A ladder of bounds on the lowest ¹A₁, ³E and ¹E levels of He₅⁸⁺ (square pyramid, R = 1.25 bohr)

Two electrons move in the continuum around fixed nuclei: He(1) is the apex of a square pyramid with every edge R, and He(2), He(3), He(4) and He(5) go round its base, where R = 1.25. In atomic units Ĥ = h₁ + h₂ + 1/r₁₂, with h = −∇²/2 − 2/r_He(1) − 2/r_He(2) − 2/r_He(3) − 2/r_He(4) − 2/r_He(5). Energies omit the nuclear repulsion, 8·4/1.25 + 2·4/1.768 ≈ 30.125. The point group is C4v, with He(1) at (0, 0, 0.71) and He(2) at (0.88, 0, −0.18) and the others placed by symmetry. In each of the sectors ¹A₁ (totally symmetric), ³E (transforming like x) and ¹E, the levels are E₀ ≤ E₁ ≤ …, with each multiplet counted once. Enclose E₀.

Bounds are rounded outwards (lower ones and ρ down, upper ones up). Percentage gaps come from the printed numbers.

The simplest bound unites the centres. With the hydrogen-like g_A = −∇²/2 − 10/r_A, h = (1/5)g_He(1) + (1/5)g_He(2) + (1/5)g_He(3) + (1/5)g_He(4) + (1/5)g_He(5), so dropping the repulsion and filling each g's shells gives at least −100 for singlets (1s²) and −62.5 for triplets (1s 2s). The states of h below −2.55 are counted by the eigenvalues above 1 of its Birman–Schwinger kernel. Expanding that in 1925 Sturmians, with a bound on the rest, shows that eigenvalue number 27 is at most 0.95, so there are only 26: 8×a₁ + 6×e + 3×b₁ + 3×b₂. Gaussian orbitals |i⟩ approximate those, and 2×a₁ + e + b₂ more allow for correlation. Bounds on their residuals prove h ≥ Σ eᵢ|i⟩⟨i| − 2.55(1 − P), where P projects on all 31. These are the main ones used below, with their radius about the centre of charge, their mean inverse distance from each kind of centre (which shows where they sit) and their e:

orbital | √⟨r²⟩ | ⟨1/r_He(1)⟩ | ⟨1/r_He(2)⟩ | e
1a₁ | 0.832 | 1.39 | 1.09 | −9.464
1e | 1.05 | 0.86 | 1.16 | −7.552
2a₁ | 1.02 | 1.89 | 0.90 | −7.134
1b₁ | 1.19 | 0.76 | 1.19 | −6.086
3a₁ | 1.4 | 0.83 | 0.80 | −5.059
2e | 1.5 | 0.89 | 0.73 | −4.545

¹A₁ has 10·11/2 (a₁⊗a₁) + 7·8/2 (e⊗e) + 3·4/2 (b₁⊗b₁) + 4·5/2 (b₂⊗b₂) = 99 configurations. ³E has 10·7 (a₁⊗e) + 7·3 (e⊗b₁) + 7·4 (e⊗b₂) = 119 configurations. ¹E has 10·7 (a₁⊗e) + 7·3 (e⊗b₁) + 7·4 (e⊗b₂) = 119 configurations. Without repulsion a configuration has its bare energy, the sum of its e. A state with an electron outside P is only known to lie above −9.464 − 2.55 = −12.014, a ceiling on every bound from these orbitals. Bazley's projection restores part of the repulsion: by Cauchy–Schwarz, 1/r₁₂ is at least the operator that is (Q r₁₂ Q)⁻¹ on a set Q of configurations and 0 elsewhere, so that replacement lowers every level.

Alone in Q, a configuration is lifted by 1/⟨r₁₂⟩, which is less than its true ⟨1/r₁₂⟩, while the others stay at their bare energies. The lowest few are:

sector | configuration | bare | ⟨r₁₂⟩ | bare + 1/⟨r₁₂⟩ | ⟨1/r₁₂⟩
¹A₁ | (1a₁)² | −9.464 − 9.464 = −18.928 | 1.080 | −18.00 | 1.18
¹A₁ | 1a₁ 2a₁ | −9.464 − 7.134 = −16.598 | 1.047 | −15.64 | 1.27
¹A₁ | (1e)² | −7.552 − 7.552 = −15.104 | 1.318 | −14.35 | 1.12
¹A₁ | 1a₁ 3a₁ | −9.464 − 5.059 = −14.523 | 1.487 | −13.85 | 0.936
³E | 1a₁ 1e | −9.464 − 7.552 = −17.016 | 1.441 | −16.32 | 0.781
³E | 1e 2a₁ | −7.552 − 7.134 = −14.686 | 1.446 | −13.99 | 0.783
³E | 1a₁ 2e | −9.464 − 4.545 = −14.009 | 1.567 | −13.37 | 0.739
³E | 1e 1b₁ | −7.552 − 6.086 = −13.638 | 1.676 | −13.04 | 0.681
¹E | 1a₁ 1e | −9.464 − 7.552 = −17.016 | 1.060 | −16.07 | 1.22
¹E | 1e 2a₁ | −7.552 − 7.134 = −14.686 | 1.344 | −13.94 | 0.935
¹E | 1a₁ 2e | −9.464 − 4.545 = −14.009 | 1.536 | −13.36 | 0.831
¹E | 1e 1b₁ | −7.552 − 6.086 = −13.638 | 1.233 | −12.83 | 1.16

With Q made of all configurations of the lowest orbitals (28 s in all), each sector's first two levels are bounded as follows:

orbitals | size of Q in ¹A₁ | E₀ ≥ | E₁ ≥ | size of Q in ³E | E₀ ≥ | E₁ ≥ | size of Q in ¹E | E₀ ≥ | E₁ ≥
1 | 1 | −18.003 | −16.598 | 0 | −17.016 | −14.686 | 0 | −17.016 | −14.686
3 | 2 | −17.964 | −16.598 | 1 | −16.323 | −14.686 | 1 | −16.073 | −14.686
4 | 4 | −17.943 | −15.612 | 2 | −16.321 | −14.009 | 2 | −16.068 | −14.009
5 | 5 | −17.940 | −15.612 | 3 | −16.315 | −14.009 | 3 | −16.036 | −14.009
7 | 9 | −17.915 | −15.602 | 5 | −16.295 | −14.009 | 5 | −16.028 | −14.009
12 | 18 | −17.900 | −15.577 | 18 | −16.282 | −13.967 | 18 | −15.992 | −13.912
17 | 35 | −17.892 | −15.552 | 36 | −16.278 | −13.959 | 36 | −15.987 | −13.901
26 | 69 | −17.887 | −15.542 | 84 | −16.275 | −13.954 | 84 | −15.979 | −13.896
29 | 85 | −17.876 | −15.533 | 105 | −16.270 | −13.949 | 105 | −15.974 | −13.889
31 | 99 | −17.873 | −15.528 | 119 | −16.269 | −13.947 | 119 | −15.969 | −13.887

For a normalized ψ of K symmetrized correlated Gaussians, λ = ⟨Ĥ⟩ is an upper bound and r = (Ĥ − λ)ψ is the residual. If λ < ρ ≤ E₁, then (Ĥ − E₀)(Ĥ − ρ) ≥ 0, which gives Temple's E₀ ≥ λ − ‖r‖²/(ρ − λ). Even with half its kinetic energy, h is certified to stay above −11.6. So with T the electrons' kinetic energy and any s > 0, Ĥ + c ≥ (T + s)/2 for c = 23.2 + s/2. Dividing the product by Ĥ + c discounts the residual's short wavelengths, and gives the weighted bound E₀ ≥ λ − μ(ρ + c)/(ρ − λ) for a certified μ ≥ 2⟨r|(T + s)⁻¹|r⟩. Both norms are rounded up far enough to cover the rounding of λ.

¹A₁ has ρ = −15.528, s = 2 and c = 24.2:

K | λ | ‖r‖² | μ | Temple's bound | weighted bound | seconds
2 | −17.619 | 9.68 | 0.378 | −22.25 | −19.187 | 0.3
4 | −17.763 | 7.45 | 0.134 | −21.10 | −18.283 | 0.4
8 | −17.796 | 5.01 | 0.0479 | −20.01 | −17.980 | 0.9
16 | −17.8140 | 2.80 | 0.0115 | −19.04 | −17.8577 | 2.6
32 | −17.81793 | 1.21 | 0.00178 | −18.347 | −17.82468 | 6.8
64 | −17.818495 | 0.509 | 0.000192 | −18.041 | −17.819222 | 23
128 | −17.8185555 | 0.191 | 2.15×10⁻⁵ | −17.9020 | −17.8186369 | 87

In the last row ρ − λ = 2.2905555, so the weighted bound subtracts 2.15×10⁻⁵·8.672/2.2905555 ≤ 0.0000814.

³E has ρ = −13.947, s = 5 and c = 25.7:

K | λ | ‖r‖² | μ | Temple's bound | weighted bound | seconds
2 | −16.003 | 10.6 | 0.336 | −21.16 | −17.924 | 0.1
4 | −16.140 | 10.3 | 0.199 | −20.84 | −17.207 | 0.3
8 | −16.211 | 6.21 | 0.0642 | −18.96 | −16.545 | 0.6
16 | −16.2376 | 3.69 | 0.0166 | −17.85 | −16.3228 | 1.5
32 | −16.2436 | 2.06 | 0.00376 | −17.141 | −16.2629 | 4.1
64 | −16.24512 | 0.821 | 0.000477 | −16.603 | −16.24756 | 14
128 | −16.245285 | 0.392 | 7.78×10⁻⁵ | −16.416 | −16.245683 | 46

In the last row ρ − λ = 2.298285, so the weighted bound subtracts 7.78×10⁻⁵·11.753/2.298285 ≤ 0.000398.

¹E has ρ = −13.887, s = 5 and c = 25.7:

K | λ | ‖r‖² | μ | Temple's bound | weighted bound | seconds
2 | −15.580 | 10.7 | 0.392 | −21.91 | −18.316 | 0.1
4 | −15.769 | 10.6 | 0.216 | −21.41 | −17.125 | 0.2
8 | −15.835 | 7.35 | 0.0815 | −19.61 | −16.330 | 0.5
16 | −15.868 | 4.98 | 0.0256 | −18.39 | −16.021 | 1.4
32 | −15.8785 | 2.14 | 0.00469 | −16.96 | −15.9064 | 4.6
64 | −15.88029 | 1.04 | 0.000815 | −16.403 | −15.88513 | 13
128 | −15.880577 | 0.417 | 0.000101 | −16.090 | −15.881176 | 47

In the last row ρ − λ = 1.993577, so the weighted bound subtracts 0.000101·11.813/1.993577 ≤ 0.000599.

Here are the lower bounds together. In brackets is each one's gap to the best upper bound, relative to the ionization energy (the ion's ground energy, from a separate trial function, less this level's upper bound: −9.461 + 17.818 = 8.357 for ¹A₁, −9.461 + 16.245 = 6.784 for ³E, −9.461 + 15.880 = 6.419 for ¹E).

method | ¹A₁ | ³E | ¹E
united centres | −100 (983%) | −62.5 (682%) | −100 (1310%)
bare | −18.928 (13%) | −17.016 (11%) | −17.016 (18%)
Bazley, one configuration | −18.003 (2.2%) | −16.323 (1.1%) | −16.073 (3.0%)
Bazley, 31 orbitals | −17.873 (0.65%) | −16.269 (0.35%) | −15.969 (1.4%)
Temple | −17.9020 (1.0%) | −16.416 (2.5%) | −16.090 (3.3%)
weighted | −17.8186369 (0.00097%) | −16.245683 (0.0059%) | −15.881176 (0.0093%)
E₀ ∈ | [−17.8186369, −17.8185555] | [−16.245683, −16.245285] | [−15.881176, −15.880577]

³E − ¹A₁ is in [1.5728725, 1.5733519], and the first row whose bound on ³E proves that order is "bare". ¹E − ¹A₁ is in [1.9373795, 1.9380599], and the first row whose bound on ¹E proves that order is "bare". Adding at least 30.125 for the centres puts ¹A₁ above 12.306, at least 16.306 above separated ground-state He⁺ + He⁺ + He²⁺ + He²⁺ + He²⁺ (−2 − 2 = −4). Adding at least 30.125 for the centres puts ³E above 13.879, at least 17.879 above separated ground-state He⁺ + He⁺ + He²⁺ + He²⁺ + He²⁺. The lowest triplet is ³E, as the same methods give ³A₁ ≥ −15.812, ³B₁ ≥ −14.792, ³A₂ ≥ −14.347 and at least −13.452 in every other sector. The last trial functions have these means, which are not bounds (Σ runs over the electrons, and equivalent centres are averaged):

state | kinetic energy | r₁₂ | 1/r₁₂ | Σ1/r_He(1) | Σ1/r_He(2)
¹A₁ | 3.907 | 1.19 | 1.037 | 2.670 | 2.178
³E | 5.294 | 1.49 | 0.749 | 2.203 | 2.235
¹E | 5.244 | 1.18 | 1.053 | 2.308 | 2.195